Building the Kantorovich potential of six atoms on 11 sites of a simple cubic lattice

A finite lattice model has six atoms, at most one per site. The sites are A (1,0,0), B (0,1,0), C (1,1,0), D (2,1,0), E (0,0,1), F (1,0,1), G (0,1,1), H (1,1,1), J (2,1,1), K (1,0,2), L (1,1,2). The soft-core pair energy 200/(1 + r⁶/27) is rounded to w = 193, 154, 100, 59, 36, 22 at squared distances r² = 1, 2, 3, 4, 5, 6. The mean occupations are ρ = A 0.5, B 0.4, C 0.8, D 0.9, E 0.4, F 0.5, G 0.4, H 0.5, J 0.8, K 0.4, L 0.4. A plan is a mixture of configurations (lists of occupied sites) with these means, and V is the least mean repulsion of any plan. No quantum state with these occupations has less.

The pair energies are
    B   C   D   E   F   G   H   J   K   L
A 154 193 154 154 193 100 154 100  59  36
B     193  59 154 100 193 154  36  22  36
C         193 100 154 154 193 154  36  59
D              22 100  36 154 193  22  36
E                 193 193 154  36 154 100
F                     154 193 154 193 154
G                         193  59 100 154
H                             193 154 193
J                                 100 154
K                                     193

Given any potential u on the sites, call a configuration's repulsion minus its sum of u its net energy. If c is the lowest of the 462 net energies, averaging gives V ≥ c + Σ u_i ρ_i. Start from u = 0. The lowest configuration is BDEJKL, so V ≥ c = 59 + 154 + 36 + 22 + 36 + 22 + 193 + 22 + 36 + 36 + 154 + 100 + 100 + 154 + 193 = 1317.

If every lowest configuration has at most k atoms in a set S, but ρ(S) > k, raising u on S by δ gains δ(ρ(S) − k), until a fuller configuration ties. Each step scans many sets for an S with a large gain. It lists the configurations that are lowest, then one that ties with them soonest and its present net energy. A site written twice counts double, and is raised by 2δ.
1. S = CFHJ has ρ = 2.6 but gets 1 from BDEJKL. BCDEJK has 2 there, at 1474, so δ = 157. Now u = (0, 0, 157, 0, 0, 157, 0, 157, 157, 0, 0), c = 1160, V ≥ 1568.2.
2. S = ACDEFH has ρ = 3.6 but gets at most 3 from BCDEJK, BDEJKL. CDEFJL has 4 there, at 1802 − 157 − 157 − 157 = 1331, so δ = 171. Now u = (171, 0, 328, 171, 171, 328, 0, 328, 157, 0, 0), c = 647, V ≥ 1670.8.
3. S = ABGH has ρ = 1.8 but gets at most 1 from BCDEJK, CDEFJL. ACDEHL has 2 there, at 1895 − 171 − 328 − 171 − 171 − 328 = 726, so δ = 79. Now u = (250, 79, 328, 171, 171, 328, 79, 407, 157, 0, 0), c = 568, V ≥ 1734.
4. S = G has ρ = 0.4 but gets none from ACDEHL, BCDEJK. CDEGJK has 1 there, at 1552 − 328 − 171 − 171 − 79 − 157 = 646, so δ = 78. Now u = (250, 79, 328, 171, 171, 328, 157, 407, 157, 0, 0), c = 568, V ≥ 1765.2.
5. S = ABCFGHJL has ρ = 4.3 but gets at most 4 from ACDEHL, BCDEJK, CDEGJK. ABDFHL has 5 there, at 1870 − 250 − 79 − 171 − 328 − 407 = 635, so δ = 67. Now u = (317, 146, 395, 171, 171, 395, 224, 474, 224, 0, 67), c = 300, V ≥ 1785.3.
6. S = CDJ has ρ = 2.5 but gets at most 2 from ABDFHL, ACDEHL. CDEFGJ has 3 there, at 1895 − 395 − 171 − 171 − 395 − 224 − 224 = 315, so δ = 15. Now u = (317, 146, 410, 186, 171, 395, 224, 474, 239, 0, 67), c = 270, V ≥ 1792.8.
7. S = DFHJKL has ρ = 3.5 but gets 3 from ACDEHL, CDEFGJ. BDEFHJ has 4 there, at 1895 − 146 − 186 − 171 − 395 − 474 − 239 = 284, so δ = 14. Now u = (317, 146, 410, 200, 171, 409, 224, 488, 253, 14, 81), c = 228, V ≥ 1799.8.
8. S = JL has ρ = 1.2 but gets 1 from ACDEHL, BDEFHJ, CDEFGJ. ACDEJL has 2 there, at 1684 − 317 − 410 − 200 − 171 − 253 − 81 = 252, so δ = 24. Now u = (317, 146, 410, 200, 171, 409, 224, 488, 277, 14, 105), c = 204, V ≥ 1804.6.
9. S = BCDGHJKL has ρ = 4.6 but gets 4 from ACDEHL, ACDEJL, BDEFHJ, CDEFGJ. ABDGJK has 5 there, at 1387 − 317 − 146 − 200 − 224 − 277 − 14 = 209, so δ = 5. Now u = (317, 151, 415, 205, 171, 409, 229, 493, 282, 19, 110), c = 184, V ≥ 1807.6.
10. S = CDFHJKL has ρ = 4.3 but gets at most 4 from ABDGJK, ACDEHL, ACDEJL, BDEFHJ, CDEFGJ. BCDFHL has 5 there, at 1971 − 151 − 415 − 205 − 409 − 493 − 110 = 188, so δ = 4. Now u = (317, 151, 419, 209, 171, 413, 229, 497, 286, 23, 114), c = 168, V ≥ 1808.8.
11. S = K has ρ = 0.4 but gets none from ACDEHL, ACDEJL, BCDFHL, BDEFHJ, CDEFGJ. ACDGJK has 1 there, at 1653 − 317 − 419 − 209 − 229 − 286 − 23 = 170, so δ = 2. Now u = (317, 151, 419, 209, 171, 413, 229, 497, 286, 25, 114), c = 168, V ≥ 1809.6.
12. S = CHJ has ρ = 2.1 but gets 2 from ACDEHL, ACDEJL, ACDGJK, BCDFHL, BDEFHJ, CDEFGJ. ACEHJL has 3 there, at 1973 − 317 − 419 − 171 − 497 − 286 − 114 = 169, so δ = 1. Now u = (317, 151, 420, 209, 171, 413, 229, 498, 287, 25, 114), c = 166, V ≥ 1809.7.
13. S = FJKL has ρ = 2.1 but gets at most 2 from ACDEHL, ACDEJL, ACDGJK, ACEHJL, ACGHJK, BCDFHL, BDEFHJ, CDEFGJ. ABCFJL has 3 there, at 1870 − 317 − 151 − 420 − 413 − 287 − 114 = 168, so δ = 2. Now u = (317, 151, 420, 209, 171, 415, 229, 498, 289, 27, 116), c = 162, V ≥ 1809.9.
14. S = CDFHJJKL has ρ = 5.1 but gets 5 from ABCFJL, ABDFJL, ACDEJL, ACDGJK, ACEHJL, ACGHJK, BCDFHL, BDEFHJ, CDEFGJ. BCDFJL has 6 there, at 1775 − 151 − 420 − 209 − 415 − 289 − 116 = 175, so δ = 13. Now u = (317, 151, 433, 222, 171, 428, 229, 511, 315, 40, 129), c = 97, V ≥ 1811.2.
15. S = EFKKL has ρ = 2.1 but gets 2 from ABCFJL, ABDFJL, ACDEJL, ACDGJK, ACEHJL, ACGHJK, BCDFHL, BCDFJL, BDEFHJ, CDEFGJ. CDEFHL has 3 there, at 1998 − 433 − 222 − 171 − 428 − 511 − 129 = 104, so δ = 7. Now u = (317, 151, 433, 222, 178, 435, 229, 511, 315, 54, 136), c = 83, V ≥ 1811.9.

The lowest configurations can now be mixed into ρ, and such a plan attains the bound:
probability | configuration | repulsion | sum of u
0.3 | ACDGJK | 1653 | 1570
0.2 | BDEFHJ | 1895 | 1812
0.1 | ACDEJL | 1684 | 1601
0.1 | ACGHJK | 1942 | 1859
0.1 | BCDFHL | 1971 | 1888
0.1 | BCDFJL | 1775 | 1692
0.1 | CDEFHL | 1998 | 1915
Hence V = 0.3·1653 + 0.2·1895 + 0.1·1684 + 0.1·1942 + 0.1·1971 + 0.1·1775 + 0.1·1998 = 1811.9, which is 274.46 below the mean field, Σ_{i<j} w_ij ρ_i ρ_j = 2086.36. Relative to that 274.46, the gap was 180% initially, 17% after step 4, 2.7% after step 8, 0.80% after step 12 and 0.26% after step 14.